Delsarte–Yudin bounds for 52 particles on the sphere S² with the attractive–repulsive power law r³ − 2r²

N = 52 classical particles lie on the unit sphere in ℝ³, and r is the chord between two. The energy E sums r³ − 2r² over all 1326 pairs, and E₀ is its minimum. Particles may coincide.

Bounds are rounded outwards (lower ones down, upper ones up). Gaps and the slack on the trial come from the printed bounds, and shares of the slack are rounded so that they add up.

Write r³ − 2r² as f(t), with t = x·y = 1 − r²/2. The zonal polynomials of S² are P₁ = t, P₂ = (3t² − 1)/2, P₃ = (5t³ − 3t)/2, P₄ = (35t⁴ − 30t² + 3)/8, P₅ = (63t⁵ − 70t³ + 15t)/8, … By the addition theorem, each structure factor S_k = 1 + (1/26) Σ_pairs P_k(t) is a sum of squares. For h = Σ c_k P_k,
E = 1352 c₀ − 26 h(1) + Σ_pairs (f − h) + 26 Σ_(k≥1) c_k S_k,
so E₀ ≥ 1352 c₀ − 26 h(1) if h ≤ f and c₁, c₂, … ≥ 0. Numerically f = −0.800 − 0.114 P₁ + 0.762 P₂ + 0.0970 P₃ + 0.0288 P₄ + 0.0117 P₅ + 0.00570 P₆ + … The negative P₁ term rules out h = f.

Linear programs find h, and interval arithmetic proves h ≤ f. The dual optimum (uncertified) gives a particle w partners at each contact point t, and its first negative S_k shows the least degree worth trying next.
degree | t (w) with w ≥ 0.01 | f(t) | lower bound | next S_k ≤ −0.002 (k ≤ 30) | seconds
1 | 0.111 (51) | −1.185 | −1572 | S₂ = −24 | 0.05
2 | 0.566 (51) | −0.927 | −1230 | S₃ = −19 | 0.04
3 | −0.022 (22.3), 0.754 (28.7) | −1.166, −0.639 | −1152.7 | S₄ = −0.57 | 0.05
4 | −0.009 (22.6), 0.759 (28.4) | −1.169, −0.629 | −1152.7 | S₅ = −11 | 0.06
5 | 0.135 (28.3), 0.834 (22.7) | −1.185, −0.473 | −1149.7 | S₆ = −14 | 0.04
7 | −0.075 (16.4), 0.503 (21.1), 0.9 (13.5) | −1.147, −0.997, −0.311 | −1146.1 | S₈ = −2.3 | 0.04
9 | −0.037 (17.4), 0.264 (4.2), 0.633 (21.2), 0.957 (8.2) | −1.161, −1.158, −0.839, −0.147 | −1145.4 | S₁₀ = −7.9 | 0.05
12 | −0.064 (16.4), 0.416 (13), 0.722 (15), 0.966 (6.6) | −1.152, −1.074, −0.697, −0.118 | −1145.3 | S₁₃ = −9.6 | 0.06
30 | −0.104 (12), …, 0.764 (6.6), 0.855 (3.3), 0.953 (2.8), 0.993 (2.4) | −1.135, …, −0.62, −0.424, −0.159, −0.026 | −1145.1 | – | 0.1

The best of 300 descents has, numerically, the point group C1 and 52 inequivalent sites, with t from −0.678 to 0.984. Its S_k start 17, 0.22, 1.3, 0.16, 0.81, 0.87. Its verified energy gives −1145.1 ≤ E₀ ≤ −1123.8. Random positions average −1060.8, so the correlation energy (the amount that the upper bound saves) is 63.0. Relative to the correlation energy, the gap is 711% at degree 1, 169% at 2, 46% at 3, 46% at 4, 41% at 5, 35% at 7, 34% at 9, 34% at 12 and 34% at 30.

A short certificate is exactly
h = −0.848 + 0.64 P₂ + 0.176 P₃ + 0.008 P₅ + 0.013 P₆,
with h ≤ f proved on 14 subintervals. It has h(1) = −0.011 against f(1) = 0, so E₀ ≥ −1146.3. Its slack on the trial is 22.5. From unrounded values, the S_k supply 45.6% of that, including S₂ (16.2%) and S₃ (27.3%). The table shares out the rest, assigning the trial's pairs to the nearest local minimum of f − h.
t | P₂, P₃, P₅, P₆ | f | h | pairs | share of slack
−0.077 | −0.491, 0.114, −0.14, −0.274 | −1.1467 | −1.1469 | 524 | 51.7%
0.512 | −0.107, −0.432, 0.063, 0.315 | −0.9878 | −0.9879 | 465 | 1.0%
0.897 | 0.707, 0.459, −0.06, −0.257 | −0.3185 | −0.3186 | 337 | 1.7%

The same h gives E₀ ≥ −0.424N² + 0.0055N for every N.
N | lower | upper
50 | −1059.8 | −1039.0
51 | −1102.6 | −1080.9
52 | −1146.3 | −1123.8
53 | −1190.8 | −1167.4
54 | −1236.1 | −1211.9